Ground-space overlaps and the gap of a 5-state chain with a matrix-product ground state

On an infinite chain with the states |0⟩, |1⟩, |2⟩, |3⟩, |4⟩, Ω has amplitudes ⋯A(s₁)A(s₂)⋯, where
A(0) = [[1,0,0], [0,−1,2], [0,−2,3]]
A(1) = [[0,2,−2], [1,0,0], [−1,0,0]]
A(2) = [[1,0,0], [0,−1,−1], [0,−1,−1]]
A(3) = [[0,1,1], [−1,0,0], [1,0,0]]
A(4) = [[2,0,0], [0,−1,2], [0,1,−2]]
In H = Σhᵢ, each h projects 2 adjacent sites on the kernel of their density matrix in Ω. Bound the bulk gap Δ.

All bounds are rounded outwards (lower ones down, upper ones up). Percentages come from the printed bounds.

The entries of A(s₁)A(s₂) give the 2-site states that occur in Ω:
(1,1): |00⟩ + |02⟩ + 2|04⟩ + 4|11⟩ − 4|13⟩ + |20⟩ + |22⟩ + 2|24⟩ + 2|40⟩ + 2|42⟩ + 4|44⟩
(1,2): 2|01⟩ + |03⟩ + 2|10⟩ − 4|14⟩ + 2|21⟩ + |23⟩ − 3|30⟩ − 2|32⟩ + 4|41⟩ + 2|43⟩
(1,3): −2|01⟩ + |03⟩ − 2|10⟩ + 8|14⟩ − 2|21⟩ + |23⟩ + 5|30⟩ − 2|32⟩ − 4|41⟩ + 2|43⟩
(2,1): −3|01⟩ + 3|03⟩ + |10⟩ + |12⟩ + 2|14⟩ − |30⟩ − |32⟩ − 2|34⟩ − 3|41⟩ + 3|43⟩
(2,2): −3|00⟩ − |02⟩ + 3|04⟩ + 2|11⟩ + |13⟩ + 3|20⟩ + 2|22⟩ − 2|31⟩ − |33⟩ − 3|40⟩ − |42⟩ + 3|44⟩
(2,3): 4|00⟩ − |02⟩ − 6|04⟩ − 2|11⟩ + |13⟩ − 5|20⟩ + 2|22⟩ + 2|31⟩ − |33⟩ + 4|40⟩ − |42⟩ − 6|44⟩
(3,1): −5|01⟩ + 5|03⟩ − |10⟩ − |12⟩ − 2|14⟩ + |30⟩ + |32⟩ + 2|34⟩ + 3|41⟩ − 3|43⟩
(3,2): −4|00⟩ − |02⟩ + 5|04⟩ − 2|11⟩ − |13⟩ + 3|20⟩ + 2|22⟩ + 2|31⟩ + |33⟩ + 3|40⟩ + |42⟩ − 3|44⟩
(3,3): 5|00⟩ − |02⟩ − 10|04⟩ + 2|11⟩ − |13⟩ − 5|20⟩ + 2|22⟩ − 2|31⟩ + |33⟩ − 4|40⟩ + |42⟩ + 6|44⟩
They span 9 of 25 dimensions. Products of length 2 span all 3×3 matrices and 3 sites have exactly 9 zero-energy states. So on any longer stretch those differ only by their end indices, and Ω is the infinite chain's only one.

Lower bounds. Let εₘ be the least nonzero level of m consecutive terms with open ends. Terms more than 1 apart commute, so their products are ≥ 0, and ‖h‖ ≤ 1. Squaring the block and adding its translates, as Knabe did, then gives Δ ≥ (mεₘ − 1)/(m − 1), which no length below makes positive. A semidefinite program also looks for a γ for which H² − γH splits into positive m-term pieces and positive distant products, so Δ ≥ γ.
m | largest matrix | εₘ ≥ | unknowns in the program | γ | seconds
2 | 63 | 0.1391 | 72 | fails (≈ −0.40) | 0.07
3 | 313 | 0.1288 | – | not run | 0.09

The transfer map E(X) = ΣA(s)XA(s)ᵀ is [[6,5,−3,−3,5], [2,3,−3,−3,9], [−2,2,0,−1,3], [−2,2,−1,0,3], [2,6,−7,−7,14]] on X₁₁,X₂₂,X₂₃,X₃₂,X₃₃ and [[−4,5,1,−3], [−1,−2,−1,3], [1,−3,−4,5], [−1,3,−1,−2]] on X₁₂,X₁₃,X₂₁,X₃₁. From (x + 5)²(x + 2)(x + 1)²(x − 1)(x − 17)(x² − 7x + 18) = 0 its top eigenvalue is λ = 17, with left eigenvector L = [[96,0,0], [0,92,−113], [0,−113,210]] and right R = [[4,0,0], [0,4,1], [0,1,6]]. The next in modulus is −5, so the correlation length is 0.817.

Inner products of n-site ground states are entries of Eⁿ, here block by block:
E²: [[68,63,−65,−65,127], [48,61,−75,−75,145], [0,12,−20,−21,47], [0,12,−21,−20,47], [80,84,−115,−115,218]]; [[15,−42,−10,38], [2,11,2,−14], [−10,38,15,−42], [2,−14,2,11]]
E³: [[1048,1031,−1217,−1217,2295], [1000,993,−1267,−1267,2369], [200,236,−344,−345,643], [200,236,−345,−344,643], [1544,1500,−1903,−1903,3518]]; [[−66,303,59,−297], [−3,−60,−3,65], [59,−297,−66,303], [−3,65,−3,−60]]
They fix δ = ‖G_XY G_YZ − G_XYZ‖, where G projects on the zero-energy states of adjacent stretches X, Y, Z. Following Fannes, Nachtergaele and Werner, cover the chain by blocks XY of m terms, s = |X| = |Z| sites apart. Each is at least εₘ(1 − G), and those projectors add up to an operator with gap at least 1 − 2δ. Averaging over the s placements gives Δ ≥ (s/m)εₘ(1 − 2δ):
2+1+2 sites: δ ≤ 0.774, no bound
2+2+2 sites: δ ≤ 0.367, Δ ≥ (2/3)·0.1288·0.266 ≥ 0.0228
Nachtergaele's martingale method instead sorts an excitation by the leftmost site Z at which it leaves the ground space. If YZ has n sites and m terms, X is infinite and δ√n < 1, then Δ ≥ εₘ(1 − δ√n)²/m:
∞+2+1 sites: δ ≤ 0.422, δ√3 ≤ 0.731, Δ ≥ 0.1391·0.269²/2 ≥ 0.00503
∞+3+1 sites: δ ≤ 0.19, δ√4 ≤ 0.38, Δ ≥ 0.1288·0.62²/3 ≥ 0.0165

One site has density matrix [[6410,0,−494,0,−6263], [0,5184,0,−2496,0], [−494,0,1296,0,1830], [0,−2496,0,3264,0], [−6263,0,1830,0,14208]]/30362. A single mode Σₓe^(ikx)(Oₓ − ⟨O⟩)Ω is orthogonal to Ω, so Δ is at most its energy f/S, where f and S are the Fourier sums over all x of ⟨O₀†HOₓ⟩ and of the connected Cₓ = ⟨O₀†Oₓ⟩. Cₓ and S come from unrounded values. The 9 best distinct bounds from the |s⟩⟨t|, with k the best multiple of π/2 or π/3 for each O:
O | ⟨O⟩ | C₀, C₁, C₂ | f | k | S | Δ ≤
|0⟩⟨0| | 0.211 | 0.167, −0.0138, −0.00196 | 0.158 − 0.0521 cos k | 0 | 0.132 | 0.803
|0⟩⟨1| | 0 | 0.171, 0.0137, 0.00531 | 0.1526 + 0.04353 cos k | π | 0.1641 | 0.665
|0⟩⟨4| | −0.206 | 0.425, 0.0573, 0.0148 | 0.4165 + 0.03740 cos k | 0 | 0.5720 | 0.794
|1⟩⟨0| | 0 | 0.211, 0.0137, 0.00531 | 0.221 + 0.0731 cos k | π | 0.204 | 0.725
|1⟩⟨1| | 0.171 | 0.142, 0.0155, 0.00446 | 0.174 − 0.00534 cos k | 0 | 0.183 | 0.922
|1⟩⟨4| | 0 | 0.468, −0.0632, 0.0382 | 0.491 + 0.0484 cos k | π | 0.719 | 0.616
|4⟩⟨0| | −0.206 | 0.169, 0.0573, 0.0148 | 0.1622 + 0.06984 cos k | 0 | 0.3152 | 0.737
|4⟩⟨1| | 0 | 0.171, −0.0632, 0.0382 | 0.1485 − 0.005855 cos k | π | 0.4216 | 0.367
|4⟩⟨3| | 0 | 96/893, −0.0246, 0.0102 | 0.103 − 0.00685 cos k | π | 0.189 | 0.582
Optimizing a plane wave of one tensor that replaces the A's on 1, 2, 3 sites (36, 180, 900 parameters, 4 s) gives Δ ≤ 0.0884, 0.0813, 0.0807 at k = π.

So 0.0228 ≤ Δ ≤ 0.0807, a width of 72% of the upper bound. Overlapping blocks reach 28% of the upper bound, and the martingale method 20%.